Bounds on the spin states of a dimer of edge-sharing t₂g ions with four electrons

The cluster has six orbitals and four electrons, with model parameters in eV:
- ion A: orbitals xz, yz and xy at ε = 0, with xy raised by 0.3; U = 3, J = 0.7
- ion B: orbitals xz, yz and xy at ε = −0.5, with xy raised by 0.3; U = 3, J = 0.7
Each atom has Σ εᵢnᵢ + U Σ nᵢ↑nᵢ↓, plus Kanamori's (U − 5J/2)nᵢnⱼ − 2J Sᵢ·Sⱼ + J(c†ᵢ↑c†ᵢ↓cⱼ↓cⱼ↑ + h.c.) for each pair of its orbitals. The hopping −t Σσ (c†ᵢσ cⱼσ + h.c.) has t = 0.4 for A(xy)–B(xy); t = −0.2 for A(xz)–B(yz) and A(yz)–B(xz).

E(S) is this finite model's lowest energy with total spin S, measured from 0.8 eV, the rounded minimum without hopping. Which spin is lowest, and how much of the Hilbert space does a proof need?

Bounds are rounded outwards (lower ones down, upper ones up, after a tiny safety margin that can shift even round values). Unless stated otherwise, differences and percentages come from the printed numbers.

Write n(s) for an atom with n electrons and spin s. The atomic multiplets used below are
- A: 1(1/2) at 0; 2(1) at 0.9 and 1.2; 2(0) at 2.3 and 2.6; 3(3/2) at 3; 3(1/2) at 5.038 and 6.562
- B: 1(1/2) at −0.5; 2(1) at −0.1 and 0.2; 2(0) at 1.3 and 1.6; 3(3/2) at 1.5; 3(1/2) at 3.538 and 5.062

Sort the states of spin S into classes by the multiplet on each atom. If a state's parts have lengths xₖ, then ⟨H⟩ ≥ Σ fₖxₖ² − 2Σ τₖₗxₖxₗ, where fₖ is class k's atomic energy and τₖₗ, for l < k, is the norm of the hopping between two classes. So this comparison matrix's lowest eigenvalue bounds E(S) from below. H also conserves the parity of the electron count in each of {A(xz), B(yz)}, {A(yz), B(xz)} and {A(xy), B(xy)}, so each parity sector can have its own matrix, and E(S) is at least the least of their bounds. Numerically a lowest state lies in (even, even, even) for S = 0 and 1 and (even, odd, odd) for S = 2. There the matrix has 26 classes for S = 0, 14 classes for S = 1 and four classes for S = 2, of which the table lists the main ones.

class | A B | f | τ to earlier rows, S = 0 | τ to earlier rows, S = 1 | τ to earlier rows, S = 2 | x² at the bound, S = 0 | true weight
1 | 2(1) 2(1) | 0 | – | – | no such state | 0.938 | 0.977
2 | 2(1) 2(1) | 0.9 + 0.2 − 0.8 = 0.3 | no such state | no such state | – | – | –
3 | 2(1) 2(1) | 1.2 − 0.1 − 0.8 = 0.3 | no such state | no such state | – | – | –
4 | 2(1) 2(1) | 0.6 | – | – | no such state | 0.029 | 0.001
5 | 1(1/2) 3(3/2) | 0.7 | no such state | no such state | 0.200 to 2, 0.400 to 3 | – | –
6 | 2(0) 2(1) | 1.4 | no such state | – | no such state | – | –
7 | 2(1) 2(0) | 1.4 | no such state | – | no such state | – | –
8 | 3(3/2) 1(1/2) | 1.7 | no such state | no such state | 0.400 to 2, 0.200 to 3 | – | –
9 | 2(0) 2(1) | 2 | no such state | – | no such state | – | –
10 | 2(1) 2(0) | 2 | no such state | – | no such state | – | –
11 | 1(1/2) 3(1/2) | 2.738 | 0.289 to 1, 0.270 to 4 | 0.236 to 1, 0.220 to 4, 0.167 to 6, 0.167 to 7, 0.156 to 9, 0.156 to 10 | no such state | 0.015 | 0.012
12 | 3(1/2) 1(1/2) | 3.738 | 0.289 to 1, 0.270 to 4 | 0.236 to 1, 0.220 to 4, 0.167 to 6, 0.167 to 7, 0.156 to 9, 0.156 to 10 | no such state | 0.008 | 0.006
13 | 1(1/2) 3(1/2) | 4.262 | 0.191 to 1, 0.409 to 4 | 0.156 to 1, 0.334 to 4, 0.110 to 6, 0.110 to 7, 0.236 to 9, 0.236 to 10 | no such state | 0.004 | 0.002
14 | 3(1/2) 1(1/2) | 5.262 | 0.191 to 1, 0.409 to 4 | 0.156 to 1, 0.334 to 4, 0.110 to 6, 0.110 to 7, 0.236 to 9, 0.236 to 10 | no such state | 0.003 | 0.001
the rest | … | … | … | … | … | 0.003 | 0.0005

With their entries unrounded, the whole matrices' lowest eigenvalues are at least −0.0864, −0.0546 and −0.0497. Next, keep all states below a cut in f. Alone they give an upper bound. Keeping their coupling to the rest, whose own block is replaced by floors from its comparison matrix, gives a lower bound. For S = 0 the cuts keep 9, 23 and 92 of 105 states. The last row is a verified diagonalization, and the others took 0.5 s in all.

method | E(0) | E(1) | E(2)
classes by charge alone | ≥ −0.326 | ≥ −0.668 | ≥ −0.301
classes by multiplet | ≥ −0.087 | ≥ −0.060 | ≥ −0.050
classes by multiplet and parity | ≥ −0.087 | ≥ −0.055 | ≥ −0.050
cut at 1 eV | [−0.087, 0.001] | [−0.055, 0.001] | [−0.050, 0.001]
cut at 3 eV | [−0.087, −0.031] | [−0.046, −0.020] | [−0.050, −0.049]
cut at 6 eV | [−0.070, −0.068] | [−0.046, −0.045] | [−0.050, −0.049]
all states | [−0.0693, −0.0692] | [−0.0453, −0.0452] | [−0.0497, −0.0496]

For S = 0 the multiplet bound in the sector shown misses the last row's upper end by 0.0172 eV, or 25% of |E(0)|, which measures the gain from hopping. Making the true state's couplings between classes all negative accounts for 80% of the unrounded slack; that part is interference around loops of classes. The ground state is a singlet, and the quintet is 19.5 to 19.7 meV higher. Given its upper bound, the rows down to classes by multiplet already exclude the other spins shown.

With every hopping scaled, the bound by multiplet and parity and a numerical eigenvector give these brackets.

factor | E(0) | E(1) | E(2) | width/|E(0)|
0.25 | [−0.00433, −0.00427] | [−0.00288, −0.00284] | [−0.00001, 0.00001] | –
0.5 | [−0.01803, −0.01714] | [−0.01188, −0.01137] | [−0.00001, 0.00001] | 5.2%
1.5 | [−0.268, −0.158] | [−0.365, −0.168] | [−0.31041, −0.31040] | 70%
2 | [−0.635, −0.293] | [−0.822, −0.465] | [−0.58431, −0.58430] | 117%